The lowest band of a two-dimensional electron in a reversing magnetic field

H = −∂²/∂x² + (−i∂/∂y − A(x))² + V(x) acts in the continuum plane. The field B = A′ is −2 for x < 0, 0.5 for 0 < x < 1 and 1 for x > 1, and A(0) = 0. V is 0.5 for 0 < x < 1, and otherwise 0. Enclose E, the bottom of the spectrum.

Bounds are rounded outwards (lower ones down, upper ones up), and the least values of G and the parabolas' minima are rounded down. Gaps come from the printed numbers.

Here A = −2x, ½x and x − 0.5 in turn. For ψ = e^(iky)f(x), the potential for f is (A − k)² + V, with lowest level E(k). The commutator of the two velocities gives H ≥ −B + V ≥ −1. Dropping the field altogether gives 0.

From above, take f = 21 + 8x − 4x² on −1.5 < x < 3.5, and 0 elsewhere.
x | ∫f² | ∫f′² | ∫Af² | ∫A²f²
−1.5 to 0 | 1359/5 | 312 | 4563/20 | 10287/35
0 to 1 | 8423/15 | 64/3 | 8891/60 | 21191/420
1 to 3.5 | 2500/3 | 1000/3 | 25625/24 | 269375/168
The best k is ⟨A⟩ ≈ 0.86643, with energy 0.4000 + 1.1687 − 0.7507 + 0.1685 (the last from V), so E ≤ 0.987.

At k = 0.8, for any continuous F, expanding ∫(f′ + Ff)² ≥ 0 bounds E(k) by the least of G = F′ − F² + (A − 0.8)² + V.
x | F | G | least
below −1 | 0.3 + 1.8x | 2.35 + 2.12x + 0.76x² | 0.871
−1 to −0.75 | 0.1 + 1.6x | 2.23 + 2.88x + 1.44x² | 0.790
−0.75 to −0.5 | 0.04 + 1.52x | 2.1584 + 3.0784x + 1.6896x² | 0.800
−0.5 to −0.25 | −0.08 + 1.28x | 1.9136 + 3.4048x + 2.3616x² | 0.801
−0.25 to 0 | −0.18 + 0.88x | 1.4876 + 3.5168x + 3.2256x² | 0.810
0 to 0.25 | −0.18 − 0.12x | 0.9876 − 0.8432x + 0.2356x² | 0.791
0.25 to 0.5 | −0.22 + 0.04x | 1.1316 − 0.7824x + 0.2484x² | 0.802
0.5 to 0.75 | −0.28 + 0.16x | 1.2216 − 0.7104x + 0.2244x² | 0.815
0.75 to 1 | −0.34 + 0.24x | 1.2644 − 0.6368x + 0.1924x² | 0.820
1 to 1.25 | −0.9 + 0.8x | 1.68 − 1.16x + 0.36x² | 0.792
1.25 to 1.5 | −1 + 0.88x | 1.57 − 0.84x + 0.2256x² | 0.817
1.5 to 1.75 | −1 + 0.88x | 1.57 − 0.84x + 0.2256x² | 0.790
1.75 to 2 | −1.07 + 0.92x | 1.4651 − 0.6312x + 0.1536x² | 0.817
2 to 2.25 | −1.07 + 0.92x | 1.4651 − 0.6312x + 0.1536x² | 0.816
2.25 to 2.5 | −1.07 + 0.92x | 1.4651 − 0.6312x + 0.1536x² | 0.822
above 2.5 | −1.02 + 0.9x | 1.5496 − 0.764x + 0.19x² | 0.827
So E(0.8) ≥ 0.790, against an uncertified estimate of 0.875.

Outside −4 ≤ k ≤ 4.5, |A − k| ≥ 4 for 0 ≤ x ≤ 1. Any zero of A − k then has 2.5 magnetic lengths of uniform field on each side. Cut out with Neumann ends, that oscillator starts above 0.98|B|, and the potential is higher everywhere else, so E(k) ≥ 0.98. In between, E(k) − k² is a minimum of functions linear in k, so it's concave and lies above its chords. Fine step potentials bound E(k) at each node:
k | E(k) ≥ | parabola below E back to the last node (rounded) | its minimum
−4 | 20.277 | – | –
0 | 1.280 | k² − 0.7493k + 1.2800 | 1.280 at 0
0.7 | 0.881 | k² − 1.2700k + 1.2800 | 0.876 at 0.64
0.84 | 0.874 | k² − 1.5900k + 1.5040 | 0.871 at 0.80
1 | 0.886 | k² − 1.7650k + 1.6510 | 0.872 at 0.88
1.3 | 0.934 | k² − 2.1400k + 2.0260 | 0.881 at 1.07
1.8 | 0.990 | k² − 2.9880k + 3.1284 | 0.896 at 1.49
2.2 | 0.998 | k² − 3.9800k + 4.9140 | 0.953 at 1.99
2.7 | 0.999 | k² − 4.8980k + 6.9336 | 0.935 at 2.45
3.1 | 0.999 | k² − 5.8000k + 9.3690 | 0.959 at 2.90
3.6 | 0.999 | k² − 6.7000k + 12.1590 | 0.936 at 3.35
4 | 0.999 | k² − 7.6000k + 15.3990 | 0.959 at 3.80
4.5 | 0.999 | k² − 8.5000k + 18.9990 | 0.936 at 4.25
The weakest stretch, 0.7 to 0.84, gives E ≥ 0.871.

Finite elements at k = 0.823 give E ≤ 0.87486. Adding nodes where the bound is weakest, with each E(k) bounded to five places:
nodes | weakest k | lower | gap/max abs(B) | seconds
2 | 1.38 | −8.8 | 4.8 | 0.9
4 | 3.60 | 0.18 | 0.35 | 1
7 | 1.33 | 0.77 | 0.052 | 2
11 | 4.05 | 0.797 | 0.039 | 3
16 | 0.81 | 0.87474 | 6.0e-5 | 5
With 16 nodes, the parabolas stay above the unrounded upper bound outside [0.79, 0.84], so any minimizing k lies there.

At k = 0.823, ⟨x⟩ ≈ 0.92, ⟨(A − k)²⟩ ≈ 0.364 and E″ ≈ 0.85, and the regions hold 0.17306, 0.33577 and 0.49117 of the state (uncertified). The band dips at least 0.125 below the bulk Landau level 1.